Eight pairs in 12 levels of a triaxial oscillator, with a repulsion that is offset near the Fermi level

A grain has 12 twofold levels at ε₁, …, ε₁₂ = 0, 0.5, 1.6, 4.7, 5.2, 5.8, 6.3, 6.8, 7.9, 10, 10.5, 11. With b_i† creating a pair in level i and n_i = b_i†b_i = 0 or 1, H = Σ 2ε_i n_i − Σ G_ij b_i†b_j, where G_ij = 0.8 if both i and j lie in 7…10, and −0.8 otherwise. Bound the lowest energy E of 16 electrons that are all paired (495 states).

After allowing for any numerical error, bounds are rounded outwards (lower ones down, upper ones up). Gaps come from the printed numbers.

The best single filling of eight levels gives E ≤ 61.8 + 3.2 = 65. Second-order perturbation theory lowers that by 0.8²/2.2 + 0.8²/2.6 + 0.8²/3.2 + 0.8²/3.8 + … (32 terms) ≈ 2.536, to 62.464, which the bounds below show to be over E. ⟨H⟩ is linear in the positive matrix P_ij = ⟨b_i†b_j⟩ of trace 8, and a single pair's energies are ≥ 0.26, 1.46, 3.69, 8.96, 9.93, …, so E ≥ 8·0.26 = 2.08. Yang's cap of 8·5/12 = 10/3 on P's eigenvalues gives E ≥ (10/3)·0.26 + (10/3)·1.46 + (4/3)·3.69 ≥ 10.65.

Projected BCS gives E ≤ 62.617 and diagonalization gives E ≤ 62.094, a gain of 2.906 on the single filling, and gaps are shares of that. Minimizing ⟨H⟩ under more and more conditions that every state obeys (⪰ 0 marks a Gram matrix) gives lower bounds:
(1) P ⪰ 0, ⟨n_i⟩ ≤ 1 and Σ⟨n_i⟩ = 8 (78 moments, 30 ms): E ≥ 48.719, gap 460%. This optimum has |P(7,8)| = 1.00, above √((1 − ⟨n₇⟩)(1 − ⟨n₈⟩)) = √((1 − 1.00)(1 − 1.00)), which (2) forbids.
(2) Holes, ⟨b_i b_j†⟩ ⪰ 0 (78 moments, 30 ms): E ≥ 61.220, gap 30%.
(3) Positive density matrices for all 66 sets of two levels (144 moments, 0.2 s): E ≥ 61.220, no gain to these digits.
(4) ⟨n_i n_j⟩ ⪰ 0 and Σ_j ⟨n_i n_j⟩ = 8⟨n_i⟩ (144 moments, 0.2 s): E ≥ 61.789, gap 10%. This optimum violates (5), with the eigenvalue −0.018 at k = 11.
(5) The 24 matrices ⟨m b_i†b_j + (1 − m) b_j b_i†⟩ ⪰ 0, with m = n_k or 1 − n_k and i, j ≠ k (144 moments, 0.3 s): E ≥ 61.804, gap 10%.
(6) Both halves of (5) separately, with Σ_(k≠i,j) ⟨n_k b_i†b_j⟩ = 7 P_ij for i ≠ j (804 moments, 0.9 s): E ≥ 61.967, gap 4.4%.
At (5), dropping (2) gives 61.701, (3) gives 61.253 and (4) gives 61.687.

Some of the moments at some of these optima (uncertified), beside the trial states':
optimum | (1) | (2) | (4) | (6) | projected BCS | diagonalization
⟨n₁⟩ | 1.00 | 0.99 | 0.99 | 0.99 | 1.00 | 1.00
⟨n₅⟩ | 0.64 | 0.94 | 0.95 | 0.96 | 0.96 | 0.96
⟨n₆⟩ | 0.00 | 0.89 | 0.92 | 0.92 | 0.93 | 0.93
⟨n₇⟩ | 1.00 | 0.65 | 0.83 | 0.83 | 0.83 | 0.83
⟨n₈⟩ | 1.00 | 0.56 | 0.77 | 0.76 | 0.76 | 0.77
⟨n₉⟩ | 1.00 | 0.50 | 0.38 | 0.39 | 0.40 | 0.39
⟨n₁₀⟩ | 0.36 | 0.43 | 0.14 | 0.14 | 0.13 | 0.13
⟨n₁₁⟩ | 0.00 | 0.05 | 0.03 | 0.03 | 0.01 | 0.02
⟨n₁₂⟩ | 0.00 | 0.04 | 0.03 | 0.02 | 0.005 | 0.02
P(8,1) | −0.74 | −0.05 | −0.03 | −0.02 | −0.03 | −0.02
P(8,7) | 1.00 | 0.39 | 0.19 | 0.18 | 0.19 | 0.18
P(8,9) | 1.00 | 0.46 | 0.34 | 0.33 | 0.32 | 0.32
P(8,10) | 0.60 | 0.46 | 0.23 | 0.22 | 0.22 | 0.20
P(8,12) | 0.00 | −0.12 | −0.09 | −0.08 | −0.04 | −0.07
P's top eigenvalue | 5.97 | 2.23 | 1.63 | 1.60 | 1.58 | 1.55

In all, E is 61.967 to 62.094, with the lower bound from step (6), whose own certificate isn't printed. Other sectors are bounded by separate runs of step (6) and of the trial states. A single electron added to level 9 blocks it and brings ε = 7.9, for an energy of 71.726 to 71.738, while 8 pairs have 61.967 to 62.094 and 9 have 78.220 to 78.252. The first minus the mean of the other two, an odd–even difference, is 1.553 to 1.645, so an unpaired electron in this level costs energy.